Where the heavier nuclei go in He₂H₂⁵⁺ as an uneven chain

Sites 1–4 are fixed on the z axis at 0, 1.1, 2.2 and 3.85. Arrangement I has He on 1 and 2; II has He on 1 and 3; III has He on 1 and 4; IV has He on 2 and 3; V has He on 2 and 4; VI has He on 3 and 4. The other sites hold protons. An electron in ℝ³ has H = −½Δ − Σ Zᵢ/rᵢ in atomic units, Zᵢ being the 4 charges and rᵢ its distances to them. How do I, II, III, IV, V and VI rank by the ground energy E, and by E + U with the nuclear repulsion U?

Bounds are rounded outwards (lower ones down, upper ones up). Differences and the percentage come from the printed bounds.

First, each one's point group, its repulsion, and the upper bound from an atomic orbital exp(−Zᵢrᵢ) on the best site:
I (C∞v): U = 6/1.1 + 1/1.65 + 2/2.2 + 2/2.75 + 2/3.85 is in [8.21645, 8.21646]. Site 2 feels the potential 3/1.1 + 1/2.75 ≈ 3.09, and gives E ≤ −4.98.
II (C∞v): U = 4/1.1 + 2/1.65 + 4/2.2 + 1/2.75 + 2/3.85 is in [7.54978, 7.54979]. Site 3 feels the potential 1/1.1 + 1/1.65 + 2/2.2 ≈ 2.42, and gives E ≤ −4.38.
III (C∞v): U = 3/1.1 + 2/1.65 + 2/2.2 + 2/2.75 + 4/3.85 is in [6.61471, 6.61472]. Site 1 feels the potential 1/1.1 + 1/2.2 + 2/3.85 ≈ 1.88, and gives E ≤ −3.84.
IV (C∞v): U = 6/1.1 + 2/1.65 + 2/2.2 + 2/2.75 + 1/3.85 is in [8.56277, 8.56278]. Site 2 is as in I.
V (C∞v): U = 4/1.1 + 2/1.65 + 1/2.2 + 4/2.75 + 2/3.85 is in [7.27705, 7.27706]. Site 2 feels the potential 2/1.1 + 2/2.75 ≈ 2.55, and gives E ≤ −4.47.
VI (C∞v): U = 3/1.1 + 4/1.65 + 2/2.2 + 2/2.75 + 2/3.85 is in [7.30735, 7.30736]. Site 3 feels the potential 1/1.1 + 2/1.65 + 1/2.2 ≈ 2.58, and gives E ≤ −4.53.

By Lieb's monotonicity theorem, E can't fall if none of the 6 distances shrinks. No matching of equal nuclei does that for any two of I, II, III, IV, V and VI.

Write E = −k²/2. Relative to −½Δ + k²/2, each k/rᵢ has the eigenvalue 1/n on the nth shell of Sturmians (hydrogen orbitals with exponent k) about its site. Raising these to 1/(N+1) past shell N can only strengthen the attraction, and dropping them only weaken it, so finite matrices enclose E (Birman–Schwinger). The table has these enclosures, and how many of the 15 pairs they order.
N | I | II | III | IV | V | VI | by E | by E+U | time
2 | [−6.24, −4.03] | [−5.78, −3.31] | [−5.71, −2.91] | [−6.25, −4.04] | [−5.83, −3.26] | [−5.78, −3.23] | 0 | 0 | 0.1 s
4 | [−5.47, −4.81] | [−4.81, −4.23] | [−4.49, −3.53] | [−5.51, −4.96] | [−4.84, −4.05] | [−4.81, −4.23] | 5 | 0 | 0.1 s
6 | [−5.31, −5.06] | [−4.68, −4.50] | [−4.20, −3.83] | [−5.40, −5.24] | [−4.65, −4.39] | [−4.69, −4.52] | 11 | 10 | 0.2 s
8 | [−5.269, −5.169] | [−4.641, −4.565] | [−4.12, −3.96] | [−5.372, −5.303] | [−4.60, −4.48] | [−4.653, −4.580] | 12 | 12 | 0.2 s
12 | [−5.248, −5.217] | [−4.623, −4.597] | [−4.081, −4.029] | [−5.356, −5.332] | [−4.569, −4.534] | [−4.635, −4.609] | 14 | 15 | 0.3 s

N = 12 leaves open II/VI in E. The ground state is invariant under its point group, and the same shells give a floor ρ under the second invariant level. So an invariant Gaussian trial function with variance σ² has Temple's E ≥ ⟨H⟩ − σ²/(ρ − ⟨H⟩).
II: 204 functions (11 s) give E ≤ ⟨H⟩ ≤ −4.612759 and σ² ≤ 0.000155; with ρ = −4.05, E(II) ≥ −4.612759 − 0.000155/0.562759 ≥ −4.61304.
VI: 204 functions (8.0 s) give E ≤ ⟨H⟩ ≤ −4.624679 and σ² ≤ 0.000202; with ρ = −3.78, E(VI) ≥ −4.624679 − 0.000202/0.844679 ≥ −4.62492.

With the best bounds above, the differences in E are I − IV in [0.084, 0.139], VI − I in [0.592, 0.624], II − VI in [0.01163, 0.01217], V − II in [0.043, 0.080] and III − V in [0.453, 0.540]. So IV < I < VI < II < V < III. The widest enclosure is 4.2% of the least difference between IV and III, 1.251. Despite a smaller U, VI binds the electron better than II. The single orbitals wrongly put V below II. The differences in E + U are VI − III in [0.096, 0.149], V − VI in [0.025, 0.061], II − V in [0.193, 0.229], I − II in [0.031, 0.063] and IV − I in [0.207, 0.263]. So III < VI < V < II < I < IV. VI beats V although its nuclei repel more.